Ternary alloy on the sodalite net: how to share the energy among clusters

The infinite sodalite net has sites (2,1,0), (1,2,0), (2,0,1), (0,2,1), (1,0,2), (0,1,2), repeated with periods (2,2,2), (2,−2,2) and (−2,2,2), with metric R² = x² + y² + z². Each site holds an atom X, Y or Z. An X or Y has the energy −μ, and a pair of them has V, labelled by its symmetry class and species. Z has no energy.

class | R² | example | pairs per site
1 | 2 | (2,1,0) to (1,2,0) | 2
2 | 4 | (2,−1,0) to (2,1,0) | 1

Bound the ground-state energy per site, E₀, for (V₁_XX, V₁_YY, V₁_XY, V₂_XX, V₂_YY, V₂_XY, μ_X, μ_Y) = (3, 3, 1, 1, 2, −2, 2, 4), (4, 2, 4, 2, 2, 1, 6, 9) and (4, 4, 4, −2, 2, 2, 7, 15).

With θ and P the fractions of sites and of ordered pairs that hold those species, the energy per site is E = 2V₁_XX P₁_XX + 2V₁_YY P₁_YY + 4V₁_XY P₁_XY + V₂_XX P₂_XX + V₂_YY P₂_YY + 2V₂_XY P₂_XY − μ_X θ_X − μ_Y θ_Y. If a cluster's energy ε averages to E over its symmetry images, then E₀ ≥ min ε. Equal shares divide each coefficient by the number of such terms in the cluster. Optimized shares, from a linear program, move weight between terms that are congruent under the lattice's symmetries. Consistent marginals also allow differences of congruent products that are not in H, which average to zero too. Every bound is checked exactly on all states. The clusters need not be nested, and a site's letter also stands for its value.

sites | cluster | terms in θ_X, θ_Y, P₁_XX, P₁_YY, P₁_XY, P₂_XX, P₂_YY, P₂_XY | states up to symmetry
4 | a (2,0,−1), b (2,−1,0), c (2,1,0), d (2,0,1) | 4, 4, 4, 4, 8, 2, 2, 4 | 21
5 | a (2,0,−1), b (2,1,0), c (1,2,0), d (3,2,0), e (2,0,1) | 5, 5, 4, 4, 8, 2, 2, 4 | 63
7 | a (2,0,−1), b (2,−1,0), c (2,1,0), d (1,2,0), e (3,2,0), f (2,3,0), g (2,0,1) | 7, 7, 8, 8, 16, 4, 4, 8 | 513
8 | a (−2,0,−1), b (2,0,−1), c (−2,−1,0), d (2,−1,0), e (−2,1,0), f (2,1,0), g (−2,0,1), k (2,0,1) | 8, 8, 8, 8, 16, 4, 4, 8 | 549

The 4-site cluster can be checked by hand. The table below lists its states up to symmetry, with their sums of the terms in θ_X, θ_Y, P₁_XX, P₁_YY, P₁_XY, P₂_XX, P₂_YY, P₂_XY, and their energies.
For (3, 3, 1, 1, 2, −2, 2, 4), equal shares for (θ_X, θ_Y, P₁_XX, P₁_YY, P₁_XY, P₂_XX, P₂_YY, P₂_XY) are (−1/2, −1, 3/2, 3/2, 1/2, 1/2, 1, −1), which gives ε₁ ≥ −5/2.
For (4, 2, 4, 2, 2, 1, 6, 9), equal shares are (−3/2, −9/4, 2, 1, 2, 1, 1, 1/2), which gives ε₂ ≥ −15/4.
For (4, 4, 4, −2, 2, 2, 7, 15), equal shares are (−7/4, −15/4, 2, 2, 2, −1, 1, 1), which gives ε₃ ≥ −13/2.

abcd | sums of its terms | 2ε₁ | 4ε₂ | 4ε₃
ZZZZ | 0, 0, 0, 0, 0, 0, 0, 0 | 0 | 0 | 0
ZZZX | 1, 0, 0, 0, 0, 0, 0, 0 | −1 | −6 | −7
ZZZY | 0, 1, 0, 0, 0, 0, 0, 0 | −2 | −9 | −15
ZZXX | 2, 0, 1, 0, 0, 0, 0, 0 | 1 | −4 | −6
ZZXY | 1, 1, 0, 0, 1, 0, 0, 0 | −2 | −7 | −14
ZZYY | 0, 2, 0, 1, 0, 0, 0, 0 | −1 | −14 | −22
ZXXZ | 2, 0, 0, 0, 0, 1, 0, 0 | −1 | −8 | −18
ZXXX | 3, 0, 2, 0, 0, 1, 0, 0 | 4 | 2 | −9
ZXXY | 2, 1, 0, 0, 2, 1, 0, 0 | −1 | −1 | −17
ZXYZ | 1, 1, 0, 0, 0, 0, 0, 1 | −5 | −13 | −18
ZXYX | 2, 1, 1, 0, 1, 0, 0, 1 | −2 | −3 | −9
ZXYY | 1, 2, 0, 1, 1, 0, 0, 1 | −3 | −10 | −17
ZYYZ | 0, 2, 0, 0, 0, 0, 1, 0 | −2 | −14 | −26
ZYYX | 1, 2, 0, 0, 2, 0, 1, 0 | −1 | −4 | −17
ZYYY | 0, 3, 0, 2, 0, 0, 1, 0 | 2 | −15 | −25
XXXX | 4, 0, 4, 0, 0, 2, 0, 0 | 10 | 16 | −4
XXXY | 3, 1, 2, 0, 2, 1, 0, 1 | 2 | 11 | −4
XXYY | 2, 2, 1, 1, 2, 0, 0, 2 | −2 | 2 | −4
XYYX | 2, 2, 0, 0, 4, 1, 1, 0 | 1 | 10 | −12
XYYY | 1, 3, 0, 2, 2, 0, 1, 1 | 1 | −3 | −12
YYYY | 0, 4, 0, 4, 0, 0, 2, 0 | 8 | −12 | −20

For (3, 3, 1, 1, 2, −2, 2, 4), take species Y at (1,2,0), (2,0,1), (0,3,2); species X at (3,2,0), (0,1,2), (2,0,3); otherwise species Z, with periods (4,0,0), (0,4,0), (0,0,4) (12-site cell). Its moments (θ_X, θ_Y, P₁_XX, P₁_YY, P₁_XY, P₂_XX, P₂_YY, P₂_XY) are (1/4, 1/4, 0, 0, 0, 0, 0, 1/4), so E₀ ≤ −5/2. The table gives a lowest state of each cluster under equal shares, and its lower bounds. Gaps, in brackets, are relative to the ordering energy (a uniformly random configuration’s energy minus this one’s), −1/3 + 5/2 = 13/6. Consistent marginals gain nothing over optimized shares on these clusters. An entry “same” repeats the bound to its left.

sites | lowest state | equal | optimized
4 | ZXYZ | −5/2 | same
5 | XZXYY | −22/5 (88%) | −5/2
7 | XZZXYZY | −19/7 (9.9%) | −5/2
8 | ZZXXYYZZ | −5/2 | same

So E₀ = −5/2. On 5 sites equal shares pick XZXYY, which, averaged over the cluster's symmetries, gives ⟨bˣ⟩ = 0 but ⟨aˣ⟩ = 1/2 (aˣ is 1 if a holds X, and otherwise 0), although these are congruent.

For (4, 2, 4, 2, 2, 1, 6, 9), take species Z at (3,2,0), (0,1,2), (2,0,3); otherwise species Y, with periods (4,0,0), (0,4,0), (0,0,4) (12-site cell). Its moments are (0, 3/4, 0, 1/2, 0, 0, 1/2, 0), so E₀ ≤ −15/4. Gaps, in brackets, are relative to the ordering energy, −11/9 + 15/4 = 91/36. Consistent marginals gain nothing over optimized shares on these clusters.

sites | lowest state | equal | optimized
4 | ZYYY | −15/4 | same
5 | YZYYY | −26/5 (57%) | −4 (9.9%)
7 | YYZYYYY | −33/7 (38%) | −15/4
8 | ZZYYYYYY | −15/4 | same

So E₀ = −15/4. On 5 sites equal shares pick YZYYY, which gives ⟨bʸ⟩ = 0 but ⟨aʸ⟩ = 1.

For (4, 4, 4, −2, 2, 2, 7, 15), take species Y at (1,2,0), (3,2,0), (2,0,1), (0,1,2), (0,3,2), (2,0,3); otherwise species Z, with periods (4,0,0), (0,4,0), (0,0,4) (12-site cell). Its moments are (0, 1/2, 0, 0, 0, 0, 1/2, 0), so E₀ ≤ −13/2. Gaps, in brackets, are relative to the ordering energy, −10/3 + 13/2 = 19/6. Consistent marginals gain nothing over optimized shares on these clusters.

sites | lowest state | equal | optimized
4 | ZYYZ | −13/2 | same
5 | YZYYY | −10 (111%) | −20/3 (5.3%)
7 | YYZYYYY | −55/7 (43%) | −13/2
8 | ZZYYYYZZ | −13/2 | same

So E₀ = −13/2.

The linear programs for the two largest clusters took 0.2 s on 7 sites and 0.2 s on 8 sites.